A one-dimensional mixture of one Bose gas and three Fermi gases with contact repulsion

Spinless particles fill an infinite line, with ħ = 1, total density 1 and pair potentials λc δ(x − x′). We bound the ground-state energy per particle, E, at λ = 0.05, 0.2, 0.5 and 5.

Species | Density | Mass | c with A | c with B | c with C | c with D
A (boson) | 0.2 | 1 | 5 | 1 | 5 | 1
B (fermion) | 0.1 | 1.25 | 1 | – | 4 | 2
C (fermion) | 0.6 | 1 | 5 | 4 | – | 3
D (fermion) | 0.1 | 2 | 1 | 2 | 3 | –

Bounds on E and e(γ) are rounded outwards (lower ones down, upper ones up). Gaps come from the printed numbers.

A Lieb–Liniger gas of density n, inverse mass μ and coupling g has the energy density μn³e(γ)/2, with γ = g/(μn). Here e rises from γ at weak coupling to π²/3, and is enclosed from its integral equation, at the unrounded γ. The lowest state of any symmetry is bosonic, so this is a lower bound for any set of species that share μ and g. Split H into such pieces, where the μ's of those that hold a species add to at most its 1/mass, and the g's of those that hold a pair to at most its λc. The pieces' energies add to a lower bound. Like fermions never meet, so their coupling counts as ∞.

λ | Piece | n | μ | g | γ | e(γ) ≥ | Energy
0.05 | ABC | 0.9 | 0.01 | 0.05 | 5.56 | 1.855 | 0.0068
0.05 | ACD | 0.9 | 0.01 | 0.05 | 5.56 | 1.855 | 0.0068
0.05 | BCD | 0.8 | 0.016 | 0.1 | 7.81 | 2.128 | 0.0087
0.05 | AC | 0.8 | 0.023 | 0.15 | 8.15 | 2.160 | 0.0127
0.05 | BC | 0.7 | 0.0042 | 0.05 | 17.0 | 2.641 | 0.0019
0.05 | B | 0.1 | 0.7698 | ∞ | ∞ | 3.289 | 0.0013
0.05 | C | 0.6 | 0.9368 | ∞ | ∞ | 3.289 | 0.3328
0.05 | D | 0.1 | 0.474 | ∞ | ∞ | 3.289 | 0.0008
So E ≥ 0.371.
0.2 | ABC | 0.9 | 0.042 | 0.2 | 5.29 | 1.815 | 0.0278
0.2 | ACD | 0.9 | 0.042 | 0.2 | 5.29 | 1.815 | 0.0278
0.2 | BCD | 0.8 | 0.063 | 0.4 | 7.94 | 2.140 | 0.0345
0.2 | AC | 0.8 | 0.094 | 0.6 | 7.98 | 2.144 | 0.0516
0.2 | BC | 0.7 | 0.017 | 0.2 | 16.8 | 2.635 | 0.0077
0.2 | B | 0.1 | 0.678 | ∞ | ∞ | 3.289 | 0.0011
0.2 | C | 0.6 | 0.742 | ∞ | ∞ | 3.289 | 0.2636
0.2 | D | 0.1 | 0.395 | ∞ | ∞ | 3.289 | 0.0006
So E ≥ 0.414.
0.5 | ABC | 0.9 | 0.1 | 0.5 | 5.56 | 1.855 | 0.0676
0.5 | ACD | 0.9 | 0.1 | 0.5 | 5.56 | 1.855 | 0.0676
0.5 | BCD | 0.8 | 0.16 | 1 | 7.81 | 2.128 | 0.0872
0.5 | AC | 0.8 | 0.23 | 1.5 | 8.15 | 2.160 | 0.1272
0.5 | BC | 0.7 | 0.042 | 0.5 | 17.0 | 2.641 | 0.0190
0.5 | B | 0.1 | 0.498 | ∞ | ∞ | 3.289 | 0.0008
0.5 | C | 0.6 | 0.368 | ∞ | ∞ | 3.289 | 0.1307
0.5 | D | 0.1 | 0.24 | ∞ | ∞ | 3.289 | 0.0004
So E ≥ 0.500.
5 | ABCD | 1 | 0.476 | 5 | 10.5 | 2.345 | 0.558
5 | BCD | 0.8 | 0.024 | 5 | 260 | 3.239 | 0.020
5 | AC | 0.8 | 0.5 | 20 | 50.0 | 3.042 | 0.389
5 | B | 0.1 | 0.3 | ∞ | ∞ | 3.289 | 0.0005
So E ≥ 0.96. Unused coupling: BC 10, CD 5.

From above, a group of species shares one Lieb–Liniger wavefunction, with μ averaged over its particles and g over its pairs. Groups that overlap are independent, and add the mean field λc n n′ for each two of their species. Separate domains divide the line; n is then the density inside one, and its energy is weighted by its share.

λ | Group | Domain (share) | n | μ | g | γ | e(γ) ≤ | Energy
0.05 | A | 1 (1) | 0.2 | 1 | 0.25 | 1.25 | 0.7559 | 0.0030
0.05 | B | 1 (1) | 0.1 | 0.8 | ∞ | ∞ | 3.290 | 0.0013
0.05 | C | 1 (1) | 0.6 | 1 | ∞ | ∞ | 3.290 | 0.3553
0.05 | D | 1 (1) | 0.1 | 0.5 | ∞ | ∞ | 3.290 | 0.0008
Mean field adds 0.0540, so E ≤ 0.415.
0.2 | A | 1 (1) | 0.2 | 1 | 1 | 5.00 | 1.769 | 0.0071
0.2 | B | 1 (1) | 0.1 | 0.8 | ∞ | ∞ | 3.290 | 0.0013
0.2 | C | 1 (1) | 0.6 | 1 | ∞ | ∞ | 3.290 | 0.3553
0.2 | D | 1 (1) | 0.1 | 0.5 | ∞ | ∞ | 3.290 | 0.0008
Mean field adds 0.2160, so E ≤ 0.581.
0.5 | A | 1 (0.23) | 20/23 | 1 | 2.5 | 2.88 | 1.319 | 0.0997
0.5 | B | 1 (0.23) | 10/23 | 0.8 | ∞ | ∞ | 3.290 | 0.0249
0.5 | D | 1 (0.23) | 10/23 | 0.5 | ∞ | ∞ | 3.290 | 0.0155
0.5 | C | 2 (0.77) | 60/77 | 1 | ∞ | ∞ | 3.290 | 0.5993
Mean field adds 0.1304, so E ≤ 0.870.
5 | A | 1 (0.19) | 20/19 | 1 | 25 | 23.8 | 2.803 | 0.311
5 | B | 2 (0.1) | 1 | 0.8 | ∞ | ∞ | 3.290 | 0.132
5 | C | 3 (0.63) | 20/21 | 1 | ∞ | ∞ | 3.290 | 0.895
5 | D | 4 (0.08) | 1.25 | 0.5 | ∞ | ∞ | 3.290 | 0.129
So E ≤ 1.47.

Method | λ = 0.05 | λ = 0.2 | λ = 0.5 | λ = 5
E ≥, pieces of one species (0.03 s per λ) | 0.360 | 0.364 | 0.367 | 0.37
E ≥, pieces of up to two species (0.08 s) | 0.368 | 0.400 | 0.464 | 0.75
E ≥, pieces of up to three species (0.1 s) | 0.371 | 0.414 | 0.500 | 0.91
E ≥, pieces of up to four species (0.2 s) | 0.371 | 0.414 | 0.500 | 0.96
E ≤, all independent | 0.415 | 0.581 | 0.908 | 5.78
E ≤, one group | 1.530 | 1.530 | 1.530 | 1.53
E ≤, all apart | 0.930 | 1.081 | 1.218 | 1.47
E ≤, best grouping | 0.415 | 0.581 | 0.870 | 1.47
best gap/upper bound | 11% | 29% | 43% | 35%